The bottom of a frustrated band on an infinite decorated chain of four sites per cell

The operator cᵢ† puts a particle on site i. H is the sum of h over all shifts of the site numbers by multiples of 4. Enclose the lowest one-particle energy E₀ for
  (a) h = (−c₁†c₂ − c₁†c₃ + c₂†c₃ + c₂†c₄ − c₄†c₆ + c₄†c₇ + c₄†c₈ + h.c.) + 2c₂†c₂ + 2c₃†c₃
  (b) h = (−c₁†c₂ − c₁†c₃ − c₂†c₃ − c₂†c₄ + 2c₄†c₆ − c₄†c₇ − c₄†c₈ + h.c.) + c₁†c₁ + c₂†c₂ − c₃†c₃ − c₄†c₄
  (c) h = (2c₁†c₂ + 2c₁†c₃ + c₂†c₃ + 2c₂†c₄ − c₄†c₆ + 2c₄†c₇ + c₄†c₈ + h.c.) + c₁†c₁ + c₂†c₂ − c₃†c₃ + 2c₄†c₄
  (d) h = (−2c₁†c₂ + c₁†c₃ − c₂†c₃ + c₂†c₄ − 2c₄†c₆ − c₄†c₇ − 2c₄†c₈ + h.c.) + 2c₄†c₄

Bounds are rounded outwards (lower ones down, upper ones up). Percentages come from the rounded numbers as printed.

(a) For amplitudes that gain a phase z = exp(ik) per cell, H becomes
  [0, −1, −1, 0]
  [−1, 2, 1, 1 − z⁻¹]
  [−1, 1, 2, z⁻¹]
  [0, 1 − z, z, z + z⁻¹]
Making every hopping negative can only lower E₀, as replacing ψ by |ψ| shows. The least ratio Hψ/ψ of any positive ψ is then a lower bound (Barta). With all hoppings negative and z = 1, (2, 3, 2, 6) goes to (−5, −10, −7, −20), so E₀ ≥ −7/2 = −3.5.

With the true signs, and x = cos k in [−1, 1], the leading minors of H + 3.2 are
  3.2
  15.64
  74.928
  185.536x + 188.4496 ≥ 2.9136, least at x = −1
The last is never negative and the others are positive, so by Sylvester's criterion E₀ ≥ −3.2. But det(H + 3.1) = 172.482x + 166.2961 is −6.1859 at x = −1, so a level lies below −3.1.

Hence −3.2 ≤ E₀ ≤ −3.1, a gap of 2.4% of the upper bound's depth below the spectrum's mean (at 1). Numerically (uncertified) E₀ ≈ −3.1695, so the upper bound has 70% of the slack.

(b) Now H(z) is
  [1, −1, −1, 0]
  [−1, 1, −1, −1 + 2z⁻¹]
  [−1, −1, −1, −z⁻¹]
  [0, −1 + 2z, −z, −1 − z − z⁻¹]
With all hoppings negative and z = 1, (2, 5, 4, 8) goes to (−7, −25, −19, −43), so E₀ ≥ −43/8 ≥ −5.38.

With the true signs, the leading minors of H + 3.5 are
  4.5
  19.25
  37.125
  −44.25x + 44.3125 ≥ 0.0625, least at x = 1
So E₀ ≥ −3.5. But det(H + 3.4) = −39.088x + 35.2736 is −3.8144 at x = 1, so a level lies below −3.4.

Hence −3.5 ≤ E₀ ≤ −3.4, a gap of 2.9% of the upper bound's depth below the spectrum's mean (at 0). Numerically E₀ ≈ −3.4985, so the upper bound has 99% of the slack.

(c) Now H(z) is
  [1, 2, 2, 0]
  [2, 1, 1, 2 − z⁻¹]
  [2, 1, −1, 2z⁻¹]
  [0, 2 − z, 2z, 2 + z + z⁻¹]
With all hoppings negative and z = 1, (5, 7, 8, 8) goes to (−25, −35, −41, −37), so E₀ ≥ −41/8 ≥ −5.13.

With the true signs, the leading minors of H + 4.1 are
  5.1
  22.01
  50.731
  157.502x + 157.9691 ≥ 0.4671, least at x = −1
So E₀ ≥ −4.1. But det(H + 4) = 144x + 133 is −11 at x = −1, so a level lies below −4.

Hence −4.1 ≤ E₀ ≤ −4, a gap of 2.1% of the upper bound's depth below the spectrum's mean (at 3/4). Numerically E₀ ≈ −4.0962, so the upper bound has 96% of the slack.

(d) Now H(z) is
  [0, −2, 1, 0]
  [−2, 0, −1, 1 − 2z⁻¹]
  [1, −1, 0, −z⁻¹]
  [0, 1 − 2z, −z, 2 − 2z − 2z⁻¹]
With all hoppings negative and z = 1, (4, 7, 4, 8) goes to (−18, −36, −19, −41), so E₀ ≥ −36/7 ≥ −5.15.

With the true signs, the leading minors of H + 3.1 are
  3.1
  5.61
  15.191
  −24.124x + 24.4141 ≥ 0.2901, least at x = 1
So E₀ ≥ −3.1. But det(H + 3) = −18x + 16 is −2 at x = 1, so a level lies below −3.

Hence −3.1 ≤ E₀ ≤ −3, a gap of 2.9% of the upper bound's depth below the spectrum's mean (at 1/2). Numerically E₀ ≈ −3.0886, so the upper bound has 89% of the slack.